A donor in a prolate valley and a magnetic field

The masses along x, y and z are 1, 1 and 2. In effective atomic units H = ½(p_x + A_x)² + ½(p_y + A_y)² + 0.25p_z² − 1/r, with A = 0.25(−y, x, 0) for a field B = 0.5. Enclose E, the lowest level with L_z = m = −1 and odd parity under z → −z, in the 3D continuum.

Bounds are rounded outwards (lower ones down, upper ones up). Gaps and percentages come from the printed numbers.

Without the attraction the spectrum starts at E₀ = 0.25, the lowest Landau level.

Lowering every inverse mass to 0.5 and dropping the harmonic term leaves a Coulomb level with n = 3, so E ≥ −1/(2·0.5·3²) − 0.25 ≥ −0.3612. The kinetic energy contains 0.25(p_x² + p_y² + p_z²) and 0.25(p_x² + p_y²). Each can take part of the charge, as a Coulomb problem in 3 and 2 dimensions with n ≥ 3 and 3/2. Shares in the ratio 4.5 : 1.125 give E ≥ −1/11.25 − 0.25 ≥ −0.3389. From above, the trial function r² e^(−λr) with nℓ = 3d has ⟨H⟩ = (11/28)λ² − (1/3)λ − 0.25 + 0.25/λ², and λ = 1 gives E ≤ 0.0596.

To prove E ≥ ε, show that H − ε has no negative eigenvalue. For a share t of the kinetic energy, write H − ε = [t(p² + λ²)/2 − 1/r] + W. The bracket is diagonal in the Sturmians, which are Coulomb functions with the common exponent λ and ⟨1/r⟩ = 1. Its entries are tλn − 1, with n = radial nodes + ℓ + 1, so only the first few are negative. W is a sum of squares ‖Xψ‖². Projecting each Xψ on a few Sturmians can only lower it, and leaves a finite matrix (Bazley–Fox).

Take t = 0.5, λ = 0.41 and ε = −0.0421, so that W = 0.25|p_x − ip_y − 0.25i(x − iy)|² + 0.015625(x² + y²) + 0.000075 in this sector, where |X|² means X†X. Drop the last term, which is positive. Let c₁ to c₈ be ψ's coefficients on (nℓ) = 3d, 4d, 5d, 5g, 6d, 6g, 7d, 7g. The bracket is nonnegative on all others, and on these it gives
  −0.385c₁² − 0.18c₂² + 0.025c₃² + 0.025c₄² + 0.23c₅² + 0.23c₆² + 0.435c₇² + 0.435c₈².
Projected on n ≤ 5, the term in |p_x − ip_y − 0.25i(x − iy)|² adds
  3.783(c₁ − 1.550c₂ + 0.9846c₃ − 0.9405c₄ − 0.2617c₅ + 0.3343c₆ + 0.02154c₇ − 0.02663c₈)²
  + 4.984(c₂ − 1.986c₃ + 0.3799c₄ + 1.307c₅ − 1.038c₆ − 0.2786c₇ + 0.3444c₈)².
The term in x² + y² adds
  5.441(c₁ − (√6/2)c₂ + (√21/7)c₃ − (5√14/28)c₄ − (√14/28)c₅ + (√35/28)c₆)²
  + 8.162(c₂ − (3√14/7)c₃ + (5√21/63)c₄ + (3√21/14)c₅ − 0.7476c₆ − (√21/21)c₇ + 0.2697c₈)²
  + 3.537(c₃ − (31√6/52)c₅ + (3√6/13)c₇)²
  + 4.093(c₄ − (7√10/26)c₆ + (2√55/65)c₈)²
  + 0.8240(c₅ − (2/3)c₇)²
  + 2.638(c₆ − (√22/11)c₈)².
The sum has the diagonal 8.84, 30.2, 50.2, 11.7, 25.3, 16.4, 2.71, 2.32. Eliminating c₈ down to c₁ gives the pivots 2.32, 2.31, 3.79, 4.35, 5.18, 4.00, 1.72, 0.034. With no negative pivots, E ≥ −0.0421.

Now every square is projected on n ≤ N + 1. The upper bound is Rayleigh–Ritz's on n ≤ N, with its own λ, and both are checked in interval arithmetic.
N | functions | λ | t | lower | upper | gap/binding | seconds, given λ
3 | 1 | 1.2 | 0.188 | 0.0197 | 0.060 | 0.18 | 0.05
4 | 2 | 1.4 | 0.15 | 0.0241 | 0.042 | 0.081 | 0.05
5 | 4 | 1.2 | 0.18 | 0.02725 | 0.0320 | 0.021 | 0.05
7 | 9 | 1.2 | 0.18 | 0.027929 | 0.02844 | 0.0023 | 0.05
9 | 16 | 1.5 | 0.13 | 0.0279879 | 0.028065 | 3.5e-4 | 0.06
12 | 30 | 1.5 | 0.13 | 0.02799624 | 0.0280012 | 2.2e-5 | 0.06
16 | 56 | 2 | 0.088 | 0.02799684 | 0.02799696 | 5.4e-7 | 0.07
The binding energy obeys 0.22200304 ≤ E₀ − E ≤ 0.22200316, and relative gaps use its lower end. The earlier lower bounds fall short of the best upper one by 175% (heaviest mass), 165% (split charge) and 32% (the worked projection).

At N = 12 and ε = 0.02799624, W = 0.435|p_x − ip_y − 0.25i(x − iy)|² + 0.0040625(x² + y²) + 0.185p_z² + 0.01075376. Without the term in |p_x − ip_y − 0.25i(x − iy)|², the bound is −0.024; without x² + y², the bound is −0.001; without p_z², the bound is −0.066.

Keeping only the lowest angular momenta (up to max ℓ + 1 in the projections), at N = 12 and the same λ, with t searched afresh:
max ℓ | its weight in ψ at N = 16 (uncertified) | lower | upper
2 | 0.9592 | 0.0249 | 0.0363
4 | 0.0374 | 0.02769 | 0.0293
6 | 0.0031 | 0.027963 | 0.02817
8 | 2.7e-4 | 0.0279930 | 0.028021

The best Ritz function's moments (uncertified), with the first trial's in brackets, are ⟨1/r⟩ ≈ 0.303 (0.333), ⟨x² + y²⟩ ≈ 6.87 (8.00), ⟨z²⟩ ≈ 8.19 (6.00), ⟨p_x² + p_y²⟩ ≈ 0.586 (0.571) and ⟨p_z²⟩ ≈ 0.293 (0.429).

Other levels, bounded the same way:
sector | level | lower | upper | level − E ≥ | ≤
m = 0, even in z | 1 | −0.57827 | −0.57818 | −0.60627 | −0.60617
m = 0, odd in z | 1 | −0.06551 | −0.06550 | −0.09351 | −0.09349
m = −1, even in z | 1 | −0.13362 | −0.13360 | −0.16162 | −0.16159

Varying B:
B | E₀ | binding at least | at most
0.15 | 0.075 | 0.15151 | 0.15152
0.35 | 0.175 | 0.19816 | 0.19817
0.5 | 0.25 | 0.22200 | 0.22201
0.7 | 0.35 | 0.24682 | 0.24685